Ground state of a quantum tree with five Dirichlet ends

The wires are AB, BC, CD, DE, DG, EF, EH, FI, HK, IJ, BO, CO, FO, HO, IO of length 1. On each, the Hamiltonian is −d²/dx². At an end marked O, ψ = 0. At the vertices A to K, ψ is continuous and its outgoing slopes add up to zero. Bound the lowest level λ₁.

Bounds are rounded outwards (lower ones down, upper ones up), and the tabulated energies are rounded up. Gaps come from the printed bounds.

The total length is 15, and cutting AB, DG, HK or IJ would isolate a part from O, so rearrangement onto an interval with one free end gives λ₁ ≥ π²/900 ≥ 0.0109.

The torsion function w solves −w″ = 1. Its vertex values, named after the vertices, obey Σ(own − neighbour's)/ℓ = Σℓ/2, summed over a vertex's wires, of lengths ℓ:

2A − 2B = 1
−2A + 6B − 2C = 3
−2B + 6C − 2D = 3
−2C + 6D − 2E − 2G = 3
−2D + 6E − 2F − 2H = 3
−2E + 6F − 2I = 3
−2D + 2G = 1
−2E + 6H − 2K = 3
−2F + 6I − 2J = 3
−2I + 2J = 1
−2H + 2K = 1

So (A, B, C, D, E, F, G, H, I, J, K) = (334, 275, 314, 490, 430, 290, 549, 333, 263, 322, 392)/118.

wire | ℓ | w, with x from the first end | maximum | ∫w | ∫w²
AB | 1 | 167/59 − x²/2 | 2.831 at A | 2.664 | 7.12
BC | 1 | 275/118 + 49x/59 − x²/2 | 2.675 at x = 49/59 | 2.579 | 6.66
CD | 1 | 157/59 + 235x/118 − x²/2 | 4.153 at D | 3.490 | 12.37
DE | 1 | 245/59 − x/118 − x²/2 | 4.153 at D | 3.982 | 15.88
DG | 1 | 245/59 + x − x²/2 | 4.653 at G | 4.486 | 20.15
EF | 1 | 215/59 − 81x/118 − x²/2 | 3.644 at E | 3.134 | 9.94
EH | 1 | 215/59 − 19x/59 − x²/2 | 3.644 at E | 3.316 | 11.06
FI | 1 | 145/59 + 16x/59 − x²/2 | 2.494 at x = 16/59 | 2.427 | 5.89
HK | 1 | 333/118 + x − x²/2 | 3.322 at K | 3.155 | 9.98
IJ | 1 | 263/118 + x − x²/2 | 2.729 at J | 2.562 | 6.59
BO | 1 | 275/118 − 108x/59 − x²/2 | 2.331 at B | 1.249 | 2.01
CO | 1 | 157/59 − 255x/118 − x²/2 | 2.661 at C | 1.414 | 2.59
FO | 1 | 145/59 − 231x/118 − x²/2 | 2.458 at F | 1.312 | 2.23
HO | 1 | 333/118 − 137x/59 − x²/2 | 2.822 at H | 1.494 | 2.90
IO | 1 | 263/118 − 102x/59 − x²/2 | 2.229 at I | 1.198 | 1.85

For a positive function, the least value of −w″/w is a lower bound (Barta), so λ₁ ≥ 1/max w ≥ 0.2149. As a trial state, w gives λ₁ ≤ ∫w/∫w² ≈ 38.46/117.2, at most 0.3282.

A bound on λ₂ comes from the trace of the Green function. Between vertices it is the inverse R of the conductance matrix, and 118R has the lower triangle

A: 193
B: 75 75
C: 32 32 64
D: 21 21 42 105
E: 10 10 20 50 80
F: 4 4 8 20 32 60
G: 21 21 42 105 50 20 223
H: 5 5 10 25 40 16 25 79
I: 2 2 4 10 16 30 10 8 74
J: 2 2 4 10 16 30 10 8 74 192
K: 5 5 10 25 40 16 25 79 8 8 197

Setting ψ = 0 at all vertices lowers no level, and reduces Σ1/λₙ by T = Σℓ(Rᵤᵤ + Rᵤᵥ + Rᵥᵥ)/3 = (343 + 171 + 211 + 235 + 433 + 172 + 199 + 164 + 355 + 340 + 75 + 64 + 60 + 79 + 74)/354 = 2975/354. It leaves the lowest levels π² and π². So 1/λ₁ ≤ T + 1/π², or λ₁ ≥ 0.1175, and 1/λ₂ ≤ T + 2/π² − 1/0.3282, or λ₂ ≥ 0.179. That fails to clear 0.3282.

Grounding one more vertex (ψ = 0 there) gives a lowest level of at most λ₂. The new torsion function peaks at 4.345 for A, 4 for B, 93/32 for C, 7/3 for D, 19/8 for E, 23/6 for F, 2.800 for G, 3.759 for H, 161/37 for I, 4.510 for J and 4.231 for K. With D grounded it has A = 2, B = 3/2, C = 1, E = 5/3, F = 5/3, G = 1/2, H = 11/6, I = 11/6, J = 7/3, K = 7/3 and peaks at J and at K, so Barta gives λ₂ ≥ 0.428.

With more digits, the energy of w is 38.4619/117.205 ≈ 0.32816, and its variance is 15/117.205 − 0.32816² ≈ 0.02029. Temple's bound is 0.32816 − 0.02029/(0.428 − 0.32816), so λ₁ ≥ 0.1249, no better than Barta's 0.2149. Each further step solves −v″ = w and replaces w by v. The table gives its energy and variance, and Temple's bound both with λ₂ ≥ 0.428 and with λ₂ ≥ 0.632, which an exact count of levels proves.

step | upper | variance | lower, with 0.428 | with 0.632 | smaller gap/upper | time so far
1 | 0.32816 | 0.02029 | 0.1249 | 0.2613 | 20% | <1 ms
2 | 0.31744 | 0.00084 | 0.3098 | 0.3147 | 0.86% | 2 ms
3 | 0.316014 | 0.000127 | 0.31487 | 0.31561 | 0.13% | 5 ms
4 | 0.3157852 | 2.1×10⁻⁵ | 0.315598 | 0.315718 | 0.021% | 7 ms